Two-electron density-matrix bounds for trisulfane (HSSSH), (14e, 11o)

The model geometry is C2, with these bond lengths in Å: S1–S2, S2–S3 2.07; S1–H1, S3–H2 1.35. Angles: S3–S2–S1 107°, H1–S1–S2 98°. Dihedral: S3–S2–S1–H1 86°. H is the Coulomb Hamiltonian of 14 electrons in the 11 natural orbitals of a ¹A CASSCF/cc-pVDZ solution, with 18 inner orbitals (10 a, 8 b) kept full. This finite model is defined by its integrals in double precision, and its lower bounds say nothing about the continuum.

Orbitals (C2 labels; main atomic weights):
1 (b): nonbonding; S1/S3 3p 65%, S1/S3 3s 33%
2 (b): σ(S–S, S–H); S1/S3 3s 52%, S1/S3 3p 35%
3 (a): mixed; S1/S3 3s 54%, S1/S3 3p 29%
4 (a): σ(S–H); S1/S3 3p 61%, H 1s 36%
5 (b): σ(S–H); S1/S3 3p 57%, H 1s 39%
6 (a): σ(S–S); S2 3p 50%, S1/S3 3p 43%
7 (b): σ(S–S); S1/S3 3p 57%, S2 3p 38%
8 (a): σ*(S–S); S1/S3 3p 50%, S2 3p 32%
9 (b): σ*(S–S); S1/S3 3p 46%, S2 3p 44%
10 (a): σ*(S–H); H 1s 51%, S1/S3 3p 35%
11 (b): σ*(S–H); H 1s 47%, S1/S3 3p 33%

The determinant Φ with occupations |22222220000⟩ lies at −1193.7550 hartree. E is H's lowest singlet eigenvalue, in millihartree (mEh) from there, and −E will be called the correlation energy. How closely does each positivity condition bound E, and what does it forbid?

Energy bounds are rounded outwards (lower ones down, upper ones up). The gaps and percentages that follow come from the printed numbers, and are rounded down where marked ≥.

⟨H⟩ is linear in the one- and two-electron density matrices (the moments), so its minimum under conditions that every state obeys is a lower bound, here certified in interval arithmetic. The minimizing moments are called the optimum. With annihilators a, occupations n = a†a and their total N, ⟨B†B⟩ ≥ 0 for any linear combination B of monomials aa (D), a†a† (Q) or a†a (G). For aaa (T1) or a†aa (T2), the three-electron terms cancel in ⟨B†B + BB†⟩ ≥ 0. The moments are spin-invariant, and obey the sum rules ⟨X(N − 14)⟩ = ⟨XS_z⟩ = 0 for X = 1 or a†a. So the 14 electrons form 28 singlet and 63 triplet pairs, and the 8 holes 10 and 18. The 1,957 distinct moments fill blocks of these sizes.
operators | A | B
D, Q, spin 0 | 36 | 30
D, Q, spin 1 | 25 | 30
G, spin 0 | 61 | 60
G, spin 1 | 61 | 60
T1, spin 1/2 | 220 | 220
T1, spin 3/2 | 85 | 80
T2, spin 1/2 | 665 | 666
T2, spin 3/2 | 305 | 300

H couples Φ by V = 105 mEh to a function with occupations |22222111100⟩ that lies Δ = 1127 above it, so those two alone reach about Δ/2 − √(V² + Δ²/4) = −9.7. Full CI (16,410 ¹A functions) gives a state Ψ with the leading weights |22222220000⟩ 0.940, |22222111100⟩ 0.010, |22211220011⟩ 0.0094, |22222022000⟩ 0.0062, |22222200200⟩ 0.0038, |22222202000⟩ 0.0031 and occupations 1.997, 1.996, 1.994, 1.976, 1.975, 1.969, 1.968, 0.041, 0.031, 0.026, 0.025. Ψ proves E ≤ −73.7689 and is numerically exact, so a lower bound's gap to that is its own slack. Among cheaper upper bounds, CISD (225 functions) gives −70.4, CISDT (1,415 functions) gives −70.8 and CISDTQ (4,996 functions) gives −73.710.

In the ladder, Pauli caps each spin orbital at one electron. An eigenvalue is the least value of a condition's mean square over B with coefficients of norm 1, and the last column has those below −10⁻⁵ of the next two conditions, at each optimum.
conditions | E ≥ | gap | gap over −E | seconds | eigenvalues
D | −15031 | 14957.2311 | 20276% | 2.4 | Q −6.0, G −42
D+Pauli | −10020 | 9946.2311 | 13483% | 2.6 | Q −1.0, G −11
DQ | −844 | 770.2311 | 1044% | 3.1 | G −2.7, T1 −0.49
DG | −98.7 | 24.9311 | 34% | 3.8 | Q −0.056, T1 −0.044
DQG | −81.20 | 7.4311 | 10% | 4.0 | T1 −0.0033, T2 −0.0063
DQG+T1 | −78.50 | 4.7311 | 6.4% | 7.5 | T2 −0.0047
DQG+T2 | −73.9476 | 0.1787 | 0.24% | 142 | T1 −0.00002
DQG+T1+T2 | −73.9446 | 0.1757 | 0.24% | 124 | –

D alone lets orbital 3 [mixed] hold 4.15 electrons, and Pauli closes 34% of the D gap.

The D+Pauli optimum violates Q, for example on orbitals 3 [mixed] and 4 [σ(S–H)]. For B = a†₃↑a†₄↑, B†B = (1−n₃↑)(1−n₄↑) = 1 − n₃↑ − n₄↑ + n₃↑n₄↑ has the rounded mean 0.000 in Ψ, but −0.930 in that optimum. In all, Q closes 92% of the D+Pauli gap. Imposing this inequality alone gives E ≥ −10002, or 0.2% of the gain from Q. All of Q on these 2 orbitals gives E ≥ −9995, or 0.3% of that gain.

The DQ optimum violates G, for example on orbitals 3 [mixed], 4 [σ(S–H)], 8 [σ*(S–S)] and 10 [σ*(S–H)]. Take B₁ = a†₃↑a₄↓ and B₂ = a†₈↑a₁₀↓.
rounded mean of | Ψ | DQ
B₁†B₁ = (1−n₃↑)n₄↓ = n₄↓ − n₃↑n₄↓ | 0.003 | 0.067
B₂†B₂ = (1−n₈↑)n₁₀↓ = n₁₀↓ − n₈↑n₁₀↓ | 0.012 | −0.091
B₁†B₂ = a†₄↓a₃↑a†₈↑a₁₀↓ = a†₄↓a†₈↑a₁₀↓a₃↑ | 0.000 | −0.292
The last column's −0.091 for B₂ is already impossible, and the cross term makes it worse. For B = B₁ + B₂, ⟨B†B⟩ = 0.067 − 0.091 − 2×0.292 = −0.608, against 0.015 in Ψ. In all, G closes 99.0% of the DQ gap. Imposing this 2×2 block alone gains next to nothing. All of G on these 4 orbitals gives E ≥ −842, or 0.3% of the gain from G.

The DG optimum violates Q, for example on orbital 1 [nonbonding]. For B = a†₁↑a†₁↓, B†B = (1−n₁↑)(1−n₁↓) = 1 − n₁↑ − n₁↓ + n₁↑n₁↓ has the rounded mean 0.000 in Ψ, but −0.003 in that optimum. In all, Q closes 70% of the DG gap. Imposing this inequality alone gains next to nothing.

The DQG optimum violates T1, for example on orbitals 7 [σ(S–S)], 8, 9 [σ*(S–S)] and 11 [σ*(S–H)]. Take B₁ = a₁₁↑a₈↑a₇↑ and B₂ = a₉↑a₈↑a₇↑ (braces are anticommutators).
rounded mean of | Ψ | DQG
{B₁†, B₁} = n₇↑n₈↑n₁₁↑ + (1−n₇↑)(1−n₈↑)(1−n₁₁↑) = 1 − n₇↑ − n₈↑ − n₁₁↑ + n₇↑n₈↑ + n₇↑n₁₁↑ + n₈↑n₁₁↑ | 0.0082 | 0.0075
{B₂†, B₂} = n₇↑n₈↑n₉↑ + (1−n₇↑)(1−n₈↑)(1−n₉↑) | 0.0014 | 0.0004
{B₁†, B₂} = [n₇↑n₈↑ − (1−n₇↑)(1−n₈↑)]a†₁₁↑a₉↑ = −(1 − n₇↑ − n₈↑)a†₁₁↑a₉↑ | 0.0019 | 0.0024
In the last column the cross term's size exceeds the Cauchy–Schwarz limit √(0.0075×0.0004) = 0.0017. For B = B₁ − 3B₂, ⟨B†B + BB†⟩ = 0.0075 + 9×0.0004 − 6×0.0024 = −0.0033, against 0.0094 in Ψ. In all, T1 closes 36% of the DQG gap. Imposing this 2×2 block alone gains next to nothing. All of T1 on these 4 orbitals gains next to nothing.

The DQG optimum violates T2, for example on orbitals 4, 5 [σ(S–H)], 8 [σ*(S–S)] and 10, 11 [σ*(S–H)]. Take B₁ = a†₈↓a₁₁↑a₄↑ and B₂ = a†₈↓a₁₀↑a₅↑.
rounded mean of | Ψ | DQG
{B₁†, B₁} = n₄↑(1−n₈↓)n₁₁↑ + (1−n₄↑)n₈↓(1−n₁₁↑) = n₈↓ − n₄↑n₈↓ + n₄↑n₁₁↑ − n₈↓n₁₁↑ | 0.00685 | 0.00500
{B₂†, B₂} = n₅↑(1−n₈↓)n₁₀↑ + (1−n₅↑)n₈↓(1−n₁₀↑) | 0.00664 | 0.00286
{B₁†, B₂} = [(1−n₈↓) + n₈↓]a†₄↑a†₁₁↑a₁₀↑a₅↑ = a†₄↑a†₁₁↑a₁₀↑a₅↑ | −0.00533 | −0.00417
In the last column the cross term's size exceeds the Cauchy–Schwarz limit √(0.00500×0.00286) = 0.00378. For B = B₁ + B₂, ⟨B†B + BB†⟩ = 0.00500 + 0.00286 − 2×0.00417 = −0.00048, against 0.00283 in Ψ. In all, T2 closes 98% of the DQG gap. Imposing this 2×2 block alone gains next to nothing. All of T2 on these 5 orbitals gains next to nothing.

The DQG+T1 optimum violates T2, for example on orbitals 8, 9 [σ*(S–S)] and 10, 11 [σ*(S–H)]. Take B₁ = a†₁₀↓a₁₁↑a₉↑, B₂ = a†₁₁↓a₁₀↑a₉↑ and B₃ = a†₉↓a₉↑a₈↑.
rounded mean of | Ψ | DQG+T1
{B₁†, B₁} = n₉↑(1−n₁₀↓)n₁₁↑ + (1−n₉↑)n₁₀↓(1−n₁₁↑) = n₁₀↓ − n₉↑n₁₀↓ + n₉↑n₁₁↑ − n₁₀↓n₁₁↑ | 0.00674 | 0.00494
{B₂†, B₂} = n₉↑n₁₀↑(1−n₁₁↓) + (1−n₉↑)(1−n₁₀↑)n₁₁↓ | 0.00612 | 0.00460
{B₃†, B₃} = n₈↑n₉↑(1−n₉↓) + (1−n₈↑)(1−n₉↑)n₉↓ | 0.00356 | 0.00275
{B₁†, B₂} = −[n₉↑ + (1−n₉↑)]a†₁₁↑a†₁₁↓a₁₀↓a₁₀↑ = −a†₁₁↑a†₁₁↓a₁₀↓a₁₀↑ | −0.00538 | −0.00444
{B₁†, B₃} = −[n₉↑ + (1−n₉↑)]a†₉↓a†₁₁↑a₁₀↓a₈↑ = −a†₉↓a†₁₁↑a₁₀↓a₈↑ | 0.00068 | 0.00101
{B₂†, B₃} = −[n₉↑ + (1−n₉↑)]a†₉↓a†₁₀↑a₁₁↓a₈↑ = −a†₉↓a†₁₀↑a₁₁↓a₈↑ | 0.00068 | 0.00061
For B = 2B₁ + 2B₂ − B₃, the last column gives ⟨B†B + BB†⟩ = 4×0.00494 + 4×0.00460 + 0.00275 − 8×0.00444 − 4×0.00101 − 4×0.00061 = −0.00109, against 0.00652 in Ψ. In all, T2 closes 96% of the DQG+T1 gap. Imposing this 3×3 block alone gains next to nothing. All of T2 on these 4 orbitals gives E ≥ −78.40, or 2.2% of the gain from T2.

The optima's moments, here and above, are uncertified. In this selection, n with no arrow counts both spins, and S is an orbital's spin.
rounded mean of | Ψ | DQG+T1+T2 | DQG+T1 | DQG | DQ
n₁ | 1.997 | 1.997 | 1.995 | 1.995 | 1.901
n₂ | 1.996 | 1.996 | 1.994 | 1.994 | 1.570
n₃ | 1.994 | 1.994 | 1.993 | 1.992 | 1.407
n₄ | 1.976 | 1.976 | 1.975 | 1.974 | 1.079
n₅ | 1.975 | 1.975 | 1.974 | 1.973 | 1.055
n₆ | 1.969 | 1.969 | 1.967 | 1.965 | 1.689
n₇ | 1.968 | 1.968 | 1.967 | 1.966 | 1.390
n₈ | 0.041 | 0.041 | 0.045 | 0.049 | 1.012
n₉ | 0.031 | 0.031 | 0.034 | 0.036 | 0.962
n₁₀ | 0.026 | 0.026 | 0.028 | 0.028 | 0.968
n₁₁ | 0.025 | 0.026 | 0.027 | 0.027 | 0.967
a†₈↑a†₈↓a₆↓a₆↑ | −0.079 | −0.079 | −0.086 | −0.095 | 0.066
a†₉↑a†₉↓a₇↓a₇↑ | −0.063 | −0.063 | −0.068 | −0.078 | 0.060
a†₈↑a†₈↓a₇↓a₇↑ | −0.056 | −0.056 | −0.052 | −0.050 | −0.095
S₆·S₇ | −0.008 | −0.008 | −0.008 | −0.007 | 0.039
S₈·S₉ | −0.008 | −0.008 | −0.008 | −0.007 | 0.172

So −73.9446 ≤ E ≤ −73.7689. CISD provably holds at least 70.4/81.20 ≥ 86.6% of the correlation energy by DQG, and 70.4/73.9446 ≥ 95.2% by DQG+T1+T2.